A bulk donor with Weyl spin–orbit coupling

In effective atomic units, H = ½p² + 0.2σ·p − 1/r, with Pauli matrices σ. Enclose E, the lowest level with total angular momentum J = 5/2, in the 3D continuum.

Bounds are rounded outwards (lower ones down, upper ones up), and each ε up to which W ≥ 0 is proved is rounded down. Gaps and percentages come from the printed numbers.

Without the attraction, H₀ has the lowest band ½p² − √((0.2p_x)² + (0.2p_y)² + (0.2p_z)²). Its minimum is at |p| = 0.2, where the energy is E₀ = −0.2²/2 = −0.02.

Absorbing the coupling into a matrix gauge field costs at most (0.04 + 0.04 + 0.04)/2, so the diamagnetic inequality gives E ≥ −0.5 − 0.06 = −0.56. Giving 0.31p² to the attraction puts its lowest level in this sector, n = 3, at −(1/18)/0.62. Then the band of H₀ − 0.31p² starts at −0.2²/0.76 = −1/19. Together, E ≥ −0.14224. From above, the trial function r² e^(−λr) with nℓ = 3d has ⟨H⟩ = 0.5λ² − (1/3)λ, and λ = 0.33 gives E ≤ −0.05555.

To prove E ≥ ε, show that H − ε has no negative eigenvalue. For a share t of the kinetic energy, write H − ε = [t(p² + λ²)/2 − 1/r] + W. The bracket is diagonal in the Sturmians, which are Coulomb functions with the common exponent λ and ⟨1/r⟩ = 1, here times i^ℓ. Its entries are tλn − 1, with n = radial nodes + ℓ + 1, so only the first few are negative. If W ≥ 0, then W ≥ WP(PWP)⁻¹PW for any projector P (Aronszajn), and with P on a few Sturmians that leaves a finite matrix. For one function φ, with w = ⟨s, Wφ⟩ on each Sturmian s, the determinant changes sign, so that one negative eigenvalue is lifted, if ⟨φ, Wφ⟩ + Σw²/(tλn − 1) < 0. Sturmians left out of a table have w = 0.

Take t = 0.587, λ = 0.5 and ε = −0.1219. Then the band of H₀ − 0.2935p² starts at −0.2²/0.826 = −20/413. That is at least ε + tλ²/2 = −0.048525, so W ≥ 0. For the single Sturmian φ with nℓ = 3d,
  Wφ = [0.6195/r − 0.0031 + 0.2σ·p]φ.
The table has each operator's element between s and φ at λ = 1. By scaling, w is their sum with the weights −0.0031/0.5 = −0.0062 and 0.2, plus 0.6195 for s = φ.
s (nℓ) | overlap | σ·p | w | tλn − 1 | w²/(tλn − 1)
3d | 3 | 0 | 0.6009 | −0.1195 | −3.022
4d | −√6/2 | 0 | 0.007593 | 0.174 | 3.3e-4
4f | 0 | −√42/2 | −0.6481 | 0.174 | 2.414
The last column and ⟨φ, Wφ⟩ = 0.6009 add up to −0.0068 < 0. That lifts the bracket's only negative entry, so E ≥ −0.1219.

A mixture φ = Σ c·s does better, at t = 0.57, λ = 0.5 and ε = −0.118. Then the band of H₀ − 0.285p² starts at −0.2²/0.86 = −2/43. That covers ε + tλ²/2 = −0.04675. With ⟨X⟩ for ⟨s, Xφ⟩ at λ = 0.5,
  w = ⟨s, Wφ⟩ = 0.215·n·c − 0.007⟨1⟩ + 0.2⟨σ·p⟩.
s (nℓ) | c | ⟨1⟩ | ⟨σ·p⟩ | w | tλn − 1 | w²/(tλn − 1)
3d | 20 | 122.4 | −45.37 | 2.969 | −0.145 | −60.79
4d | −1 | −53.248 | 3.7417 | 0.2611 | 0.14 | 0.4870
4f | 14 | 114.8 | −65.51 | −1.866 | 0.14 | 24.87
5d | −1 | −6.2583 | 9.8995 | 0.9487 | 0.425 | 2.118
5f | −1 | −49.5980 | 3.74166 | 0.02052 | 0.425 | 9.9e-4
6d | 0 | 4.899 | −1.225 | −0.2793 | 0.71 | 0.11
6f | 0 | 4.243 | 4.243 | 0.8189 | 0.71 | 0.9445
Here Σ cw = 32.03 and the last column sums to −32.26. Their total is negative, so E ≥ −0.118.

Now P takes all Sturmians with n ≤ N. The upper bound is Rayleigh–Ritz's in the same shells, with its own λ, and both are checked in interval arithmetic.
N | functions | λ | t | lower | upper | gap/binding | seconds, given λ
3 | 1 | 0.5 | 0.587 | −0.1219 | −0.055 | 0.68 | 0.009
4 | 3 | 0.5 | 0.57 | −0.11841 | −0.1167 | 0.017 | 0.007
5 | 5 | 0.5 | 0.57 | −0.117783 | −0.11754 | 0.0025 | 0.007
7 | 9 | 0.5 | 0.569 | −0.11772645 | −0.1177242 | 2.3e-5 | 0.009
9 | 13 | 0.5 | 0.56 | −0.117726026 | −0.117726013 | 1.3e-7 | 0.007
The binding energy obeys 0.097726013 ≤ E₀ − E ≤ 0.097726026, and relative gaps use its lower end. The earlier lower bounds fall short of the best upper one by 453% (diamagnetic inequality), 25% (shared kinetic energy), 4.3% (one-function projection) and 0.28% (mixture).

Perturbation theory from −1/18 adds −0.14 (ℓ = 3) at second order. Its total, −0.1956, is below the best lower bound by 80% of the binding energy.

At N = 7 and λ = 0.5, a small t leaves more Sturmians with tλn < 1, and a large t makes W ≥ 0 fail sooner:
t | 1/(tλ) | W ≥ 0 is proved up to ε = | lower
0.06 | 33.3 | −0.02878 | none found
0.1 | 20.0 | −0.03473 | none found
0.3 | 6.67 | −0.06608 | −0.117744
0.569 | 3.51 | −0.11753 | −0.11772645
0.78 | 2.56 | −0.18841 | −0.1885

The best Ritz function's moments (uncertified), with the first trial's in brackets, are ⟨1/r⟩ ≈ 0.145 (0.110), ⟨r⟩ ≈ 7.85 (10.6) and ⟨σ·p⟩ ≈ −0.452 (0). The weights of ℓ = 2 and 3 are 0.6049 and 0.3951.

Varying a factor on the coupling:
factor | E₀ | binding at least | at most
0.3 | −0.0018 | 0.063609 | 0.063610
0.7 | −0.0098 | 0.082660 | 0.082661
1 | −0.02 | 0.097726 | 0.097727
1.4 | −0.0392 | 0.117825 | 0.117837

The sector's lowest level of H + gσ·p is concave in g, and its slope is the mean ⟨σ·p⟩. So the chords between lower bounds at ±g and E ≤ −0.117726013 enclose that mean.
g | lower at g | lower at −g | mean ≥ | ≤
0.06 | −0.146619614 | −0.092460737 | −0.482 | −0.421
0.006 | −0.120455248 | −0.115032890 | −0.4549 | −0.4488
0.0006 | −0.117997327 | −0.117455086 | −0.45219 | −0.45154